Choosing N-representability conditions beyond P, Q and G: one C=S bond and two lone pairs of thioformamide with its H4–N–C–S dihedral at 90°

Thioformamide (CH₃NS, SMILES NC=S), turned about its N–C bond so that the dihedral H4–N–C–S is 90° (from 0°). Bond lengths in Å: C–S 1.63. We keep 8 electrons in 6 atom-centred combinations of RHF/def2-SVP orbitals, and freeze the other 24. They are 1 = sp(C→S), 2 = sp(S→C), 3 = s(S), 4 = p(C), 5 = p(S), 6 = p′(S).

H = Σ h_pq E_pq + ½ Σ (pq|rs)(E_pq E_rs − δ_qr E_ps), where E_pq = a_p†a_q + b_p†b_q, and a and b annihilate up and down electrons. Our bounds are for this finite model, defined by these rounded integrals, with h_pq = h_qp, (pq|rs) = (qp|rs) = (rs|pq) and all others zero. Repulsion integrals under 2 were replaced by their mean field. All energies are in millihartree.
h11 = −3256, h22 = −3477, h33 = −3498, h44 = −2651, h55 = −3154, h66 = −3156, h12 = −553, h13 = −56, h14 = −1, h16 = 16, h23 = −293, h26 = 3, h45 = −117
(11|11) = 824, (11|22) = 465, (11|33) = 300, (11|44) = 611, (11|55) = 346, (11|66) = 342, (22|22) = 599, (22|33) = 454, (22|44) = 352, (22|55) = 468, (22|66) = 461, (33|33) = 558, (33|44) = 246, (33|55) = 460, (33|66) = 460, (44|44) = 609, (44|55) = 290, (44|66) = 279, (55|55) = 477, (55|66) = 420, (66|66) = 469
(12|12) = 20, (13|13) = 10, (14|14) = 72, (15|15) = 3, (16|16) = 5, (23|23) = 49, (24|24) = 5, (25|25) = 51, (26|26) = 46, (34|34) = 2, (35|35) = 87, (36|36) = 89, (45|45) = 6, (56|56) = 26
(11|12) = 36, (11|13) = −56, (11|16) = −5, (11|23) = 53, (11|45) = −3, (22|12) = 41, (22|13) = −8, (22|16) = −3, (22|23) = 58, (22|45) = 8, (33|12) = −8, (33|13) = 23, (33|23) = −27, (33|45) = −9, (44|12) = 11, (44|13) = −41, (44|16) = −2, (44|23) = 39, (44|45) = −11, (55|12) = 12, (55|13) = 2, (55|16) = −2, (55|23) = 31, (66|12) = 11, (66|13) = 2, (66|16) = −2, (66|23) = 27
(12|13) = −4, (12|23) = 16, (12|45) = 7, (13|23) = −16, (14|15) = 5, (14|24) = 6, (14|25) = 19, (14|34) = −8, (14|35) = 12, (15|24) = 3, (15|25) = 3, (15|35) = 3, (16|26) = 4, (16|36) = 4, (23|45) = 6, (24|25) = 10, (24|35) = 9, (25|35) = 37, (26|36) = 33, (34|35) = −9

How cheaply can we bound the energy E of the lowest singlet to within 0.07? The variational 2-RDM (two-electron reduced density matrix) lower bound, or bootstrap, is a semidefinite program. Its unknowns are the one- and two-body moments (expectation values), and it minimizes ⟨H⟩ under conditions that the true state meets. The moments that it finds, the minimizer, need not be those of any state. They can be taken real, and averaged over spin rotations. We start with the sum rules ⟨N⟩ = 8, ⟨E_pq N⟩ = 8⟨E_pq⟩ and ⟨S²⟩ = 0, and with ⟨O†O⟩ ≥ 0 for every O that removes two electrons (the P condition), adds two (Q) or moves one (G). At each step we try further conditions, going on to larger ones, up to a limit, if none gains much. We shortlist them by their results, and from that list keep the cheapest that meets the target, or else the cheapest that gains at least two thirds as much as the best.

For orbital 1, say, n1 = E11, m1 = 2 − n1, q1 = n1 − 1, S1 is its spin, and z1 and s1 project on zero and single occupation. A configuration lists the number of electrons in each orbital. The upper bound comes from a trial state, here the lowest singlet eigenvector, at −15996.996. Its main configurations, with their weights rounded down, are 112112 36.7%, 202112 14.8%, 112022 13.2%, 022112 13.1%, 202022 9.2%, 112202 5.2%. Numbers are computed in floating point unless they are called proved. Proved bounds are rounded outwards. Unproved energies and gains can be off by 1 in their last digit, as we round them so that they add up. Working uses the printed numbers, an expectation value given without working uses the unrounded moments, and a 0 may be a small number rounded.

Step 1. P, Q and G give −15999.067, which leaves a gap of 2.071. We show a few of the moments, rounded, in units of 10⁻⁵. We mostly pick ones that differ a lot from the trial state's, or that a test below depends on.
moment | meaning | trial state | minimizer
s4 | p(C) singly occupied | 64874 | 65698
s5 | p(S) singly occupied | 64874 | 65562
z6 | p′(S) empty | 35 | 63
S4·S5 | spin correlation of p(C) and p(S) | −48487 | −49014
S4·S6 | spin correlation of p(C) and p′(S) | 0 | −46
E23 | an electron from s(S) to sp(S→C) | 446 | 511
E23² | a pair from s(S) to sp(S→C) | −2270 | −3019
Against the trial state, the minimizer changes the terms of H that move no electrons by −3.08. Among the others, it saves most on moving an electron from s(S) to sp(S→C) (−0.46), then a pair from s(S) to sp(S→C) (−0.37), then a pair from p′(S) to sp(S→C) (−0.28).

Erdahl's T1 condition is ⟨O†O + OO†⟩ ≥ 0 for any sum O of products of three annihilators. The three-body terms cancel. T2 is like T1, but for products of a creator followed by two annihilators. The negative eigenvalues of the whole T1 matrix, over spin orbitals, add up to −2249 in those units, with most weight on products of the orbitals 244 (15%), 445 (10%), 155 (9%) and 112 (8%). Those of T2 add up to −18106, led by 5†24 (5%), 4†15 (5%), 5†12 (3%) and 4†12 (3%).

To find the numbered tests, we scan thousands of simple inequalities at the minimizer, and pick a few that it breaks, favouring short ones with a large estimated gain. For contrast, we sometimes add one that it meets.

(1) X = q1 + q2, the electrons in sp(C→S) and sp(S→C) less 2, takes integer values, so X² ≥ X.
⟨X⟩ = ⟨q1 + q2⟩ = 6607 + (−6198) = 409
⟨X²⟩ = ⟨2 − s1 − s2 + 2 q1q2⟩ = 200000 − 55826 − 55789 + 2(−43957) = 471
⟨½X(X − 1)⟩ = ½(471) − ½(409) = 31, so it holds. The trial state gives 183.

(2) W = S4·S6 − S2·S6 vanishes unless p′(S) has an unpaired electron. If only orbital 4 has one too, W ≥ −¾, and if only 2 has, W ≥ −¼. If both have, W is 0 in the quartet and ±½√3 in the doublets. So, rounding down, W ≥ −⅞ s6.
⟨⅞ s6 + S4·S6 − S2·S6⟩ = ⅞(23) + (−46) − 18 ≈ −44, which is impossible. The trial state gives 0.1.

Braces limit O to some orbitals. Three sets in braces give the orbitals for each of O's three factors. We can ask that a few orbitals have a positive reduced density matrix, with only the electron numbers and spins that the other orbitals can complete. Its higher moments are new unknowns, shared with any other condition on those orbitals.
A condition's cost is its number of Lagrange multipliers: one for an equation or inequality, and r(r + 1)/2 for each spin block with r rows, which makes 2034 for P, Q and G. Its least eigenvalue is that of its matrix at the current minimizer, in the moments' units, with a row for each distinct product of operators. Its gain is the rise in the bound when we add it and solve again. A density matrix has a row for each allowed state. Higher moments are chosen to make the least eigenvalue as large as possible, even where kept conditions share them.
To search for good orbitals for a type of condition, we estimate the gains of many choices, solve with up to three of the most promising, and list the best. Other candidates may just take the orbitals of a numbered test. In all we solve with 15 conditions, and list 8.
condition | cost | least eigenvalue | gain
(1) for every choice of orbitals | 15 | – | 0.000
T1 on {1,2,3} | 37 | −26 | 0.019
T2 on {4,6} | 39 | −19 | 0.017
T1 on {4,5}{4,5}{1,2,3} | 84 | −206 | 0.230
density matrix of {2,4,6} | 91 | −2.6 | 0.025
(2) for every choice of orbitals | 120 | – | 0.019
density matrices of {1,2,3}, {1,2,4} and {2,4,5} | 273 | −26 | 0.891
T2 on {1,2}†{4,5}{1,2,3} | 378 | −91 | 0.379
We keep the density matrices of {1,2,3}, {1,2,4} and {2,4,5}, and the gap falls to 1.180.

Step 2.
moment | meaning | trial state | minimizer
s4 | p(C) singly occupied | 64874 | 65307
z6 | p′(S) empty | 35 | 47
S2·S6 | spin correlation of sp(S→C) and p′(S) | 0 | 12
S4·S6 | spin correlation of p(C) and p′(S) | 0 | −32
E23 | an electron from s(S) to sp(S→C) | 446 | 501

The negative eigenvalues of T1 add up to −854, led by 244 (13%), 112 (10%), 455 (8%) and 123 (7%). Those of T2 add up to −7435, led by 4†15 (4%), 5†24 (4%), 2†15 (3%) and 4†45 (3%).

(3) The spin of sp(S→C) can couple to p′(S) only while that holds one electron, and S2·S6 is −¾ in a singlet and ¼ in a triplet. So S2·S6 ≤ ¼ s6.
⟨¼ s6 − S2·S6⟩ = ¼(14) − 12 = −8.5, which is impossible. The trial state gives 0.1.

(4) The spin of p′(S) can't pair fully with sp(C→S) and p(C) at once. They have spin j ≤ 1, and its product with a spin ½ is at least −(j + 1)/2. So S6·(S1 + S4) ≥ −s6.
⟨s6 + S1·S6 + S4·S6⟩ = 14 + 4 + (−32) = −14, which is impossible. The trial state gives 0.1.

Doublet or quartet limits O to that spin.
We solve with 18 conditions, and list 10.
condition | cost | least eigenvalue | gain
(4) alone | 1 | – | 0.023
density matrix of {2,6} | 15 | −4.1 | 0.010
(3) for every choice of orbitals | 30 | – | 0.013
T1 on {1,2,3} | 37 | 47 | 0.000
T2 on {4,6} | 39 | −15 | 0.028
T1 on {1,2}{1,4}{2,4,5} | 130 | −8.0 | 0.001
density matrices of {1,4,6}, {2,4,6}, {3,4,6} and {4,5,6} | 364 | −1.9 | 0.063
T2 on {1,2}†{4,5}{1,2,3} | 378 | −29 | 0.080
quartet T2 on {2,3,4,5}†{1,3,4,5}{2,3,4,5} | 820 | −80 | 0.431
T1 on {1,2,3,4,5} | 875 | −120 | 0.257
We keep quartet T2 on {2,3,4,5}†{1,3,4,5}{2,3,4,5}, and the gap falls to 0.749.

Step 3.
moment | meaning | trial state | minimizer
z6 | p′(S) empty | 35 | 46
q1q4 | excess electrons in sp(C→S) times excess electrons in p(C) | −8187 | −8501
S4·S6 | spin correlation of p(C) and p′(S) | 0 | −25
E23 | an electron from s(S) to sp(S→C) | 446 | 486
E26² | a pair from p′(S) to sp(S→C) | −1621 | −1938

The negative eigenvalues of T1 add up to −250, led by 112 (20%), 244 (16%), 455 (12%) and 445 (9%). Those of T2 add up to −2941, led by 1†45 (3%), 5†12 (3%), 4†45 (3%) and 1†12 (3%).

(5) An odd number of electrons in p(C) leaves a net spin. With Y = q4 and T = S4 + 2 S6, Y + 2Tz is odd, so its square is at least 1, and averaging over rotations gives 3Y² + 4T² ≥ 3.
⟨Y²⟩ = ⟨1 − s4⟩ = 100000 − 65096 = 34904
⟨T²⟩ = ⟨¾ s4 + 3 s6 + 4 S4·S6⟩ = ¾(65096) + 3(13) + 4(−25) = 48761
⟨3Y² + 4T² − 3⟩ = 3(34904) + 4(48761) − 300000 = −244, which is impossible. The trial state gives 1.1.

We solve with 16 conditions, and list 9.
condition | cost | least eigenvalue | gain
(5) alone | 1 | – | 0.014
density matrix of {4,6} | 15 | −2.5 | 0.014
T2 on {6}†{1,2,6}{4,5,6} | 189 | −13 | 0.018
density matrices of {1,4,6}, {2,4,6}, {3,4,6} and {4,5,6} | 364 | −1.5 | 0.035
T2 on {4,5,6} | 423 | −11 | 0.016
T1 on {1,2,3,4,5} | 875 | −40 | 0.039
density matrices of {1,2,3,4} and {1,3,4,5} | 1014 | −5.4 | 0.584
quartet T2 on {1,2,3,4,5} | 1275 | −39 | 0.147
all of T1 | 2695 | −61 | 0.129
We keep the density matrices of {1,2,3,4} and {1,3,4,5}, and the gap falls to 0.165.

Step 4.
moment | meaning | trial state | minimizer
m6 | holes in p′(S) | 70 | 107
z6 | p′(S) empty | 35 | 51
q5m6 | excess electrons in p(S) times holes in p′(S) | 35 | 107
E26² | a pair from p′(S) to sp(S→C) | −1621 | −2013
E26E61 | electrons from p′(S) to sp(S→C) and from sp(C→S) to p′(S) | 8 | −19
Against the trial state, the minimizer changes the terms of H that move no electrons by −0.157. Among the others, it saves most on moving a pair from p′(S) to sp(S→C) (−0.180).

The negative eigenvalues of T1 add up to −144, led by 122 (14%), 112 (10%), 124 (9%) and 224 (8%). Those of T2 add up to −2020, led by 6†46 (3%), 6†12 (3%), 6†16 (3%) and 1†12 (3%).

(6) The spin of p′(S) can't pair fully with p(C) and p(S) at once. They have spin j ≤ 1. So S6·(S4 + S5) ≥ −s6.
⟨s6 + S4·S6 + S5·S6⟩ = 5 + (−12) + 0 = −7, which is impossible. The trial state gives 0.1.

T2′ extends T2 by letting each of its two squares add its own single annihilators, on any of the same orbitals, to O.
(7) This tests the amplitude for moving an electron from sp(C→S) to sp(S→C) with the T2′ operators u = a6E61, v = a6E62, w = m6a1 and x = m6a2, writing (u,v) for ⟨u†v + vu†⟩.
(u,u) = ⟨m6 − z6 − 2 S1·S6⟩ = 107 − 51 − 2(3) = 50
(v,v) = ⟨m6 − z6 − 2 S2·S6⟩ = 107 − 51 − 2(5) = 46
(w,w) = ⟨m6 + 2 z6⟩ = 107 + 2(51) = 209
(x,x) = ⟨m6 + 2 z6⟩ = 107 + 2(51) = 209
(u,v) = ⟨−½ E21m6 + E26E61⟩ = −½(−17) + (−19) = −10.5
(u,w) = ⟨½ m6 + z6⟩ = ½(107) + 51 = 104.5
(u,x) = 0
(v,w) = 0
(v,x) = ⟨½ m6 + z6⟩ = ½(107) + 51 = 104.5
(w,x) = 0
For O = 2u + 2v − w − x, (O,O) = 4(50) + 4(46) + 209 + 209 + 8(−10.5) − 4(104.5) − 4(0) − 4(0) − 4(104.5) + 2(0) = −118, which is impossible. The trial state gives 0.9.

We solve with 10 conditions, and list 7.
condition | cost | least eigenvalue | gain
(6) alone | 1 | – | 0.008
(6) for every choice of orbitals | 60 | – | 0.008
density matrix of {1,2,6} | 91 | −2.6 | 0.071
T2 on {2,4,6} | 423 | −6.4 | 0.016
T2′ on {1,2,6} | 606 | −15 | 0.014
T2 on {1,2,6}†{4,5,6}{1,2,5,6} | 2208 | −30 | 0.026
all of T1 | 2695 | −28 | 0.063
We keep the density matrix of {1,2,6}, and the gap falls to 0.094.

Step 5.
moment | meaning | trial state | minimizer
m6 | holes in p′(S) | 70 | 100
q4m6 | excess electrons in p(C) times holes in p′(S) | −2 | −50
q5m6 | excess electrons in p(S) times holes in p′(S) | 35 | 99
E13 | an electron from s(S) to sp(C→S) | 474 | 487
E26² | a pair from p′(S) to sp(S→C) | −1621 | −1895

The negative eigenvalues of T1 add up to −53, led by 224 (17%), 455 (12%), 112 (11%) and 122 (10%). Those of T2 add up to −953, led by 6†46 (4%), 6†56 (3%), 6†34 (3%) and 2†15 (3%).

We solve with 12 conditions, and list 6.
condition | cost | least eigenvalue | gain
T2 on {4,5,6} | 423 | −0.20 | 0.000
density matrix of {1,4,5,6} | 507 | −1.9 | 0.060
T2 on {1,2,6}†{2,4,5}{1,4,5,6} | 2208 | −15 | 0.000
all of T1 | 2695 | −12 | 0.015
T2 on {1,2,3,4,5}†{1,4}{1,2,3,5} | 3480 | −5.0 | 0.006
T2′ on {1,2,4,5}†{1,4,5}{1,2,3,4,5} | 5131 | −5.1 | 0.011
We keep the density matrix of {1,4,5,6}, and the gap falls to 0.034.

These five additions cost 2705, and meet the target. Leaving out each addition in turn would lose 0.005, 0.042, 0.626, 0.005 and 0.060. So the density matrices of {1,2,3}, {1,2,4} and {2,4,5}, the costliest that the target can spare, could now be dropped, which would save 273 and leave a gap of 0.039. For comparison, P, Q and G would leave 0.959 with all of T1 at a cost of 2695, or 0.038 with all of T2′ at a cost of 30201.

For the conditions that we kept, the Lagrange multipliers write H as a constant plus terms with nonnegative expectation values (a sum-of-squares certificate, too long to print). Rounding them and the trial state, checking in exact arithmetic and rounding the result outwards proves −15997.030 ≤ E ≤ −15996.996.
Evaluating the certificate in the trial state shows where the remaining gap is, rounded so as to add up: 0.010 in P, 0.010 in Q, 0.001 in G, 0.002 in the density matrices of {1,2,3}, {1,2,4} and {2,4,5}, 0.005 in quartet T2 on {2,3,4,5}†{1,3,4,5}{2,3,4,5}, 0.003 in the density matrices of {1,2,3,4} and {1,3,4,5}, 0.001 in the density matrix of {1,2,6} and 0.002 in the density matrix of {1,4,5,6}.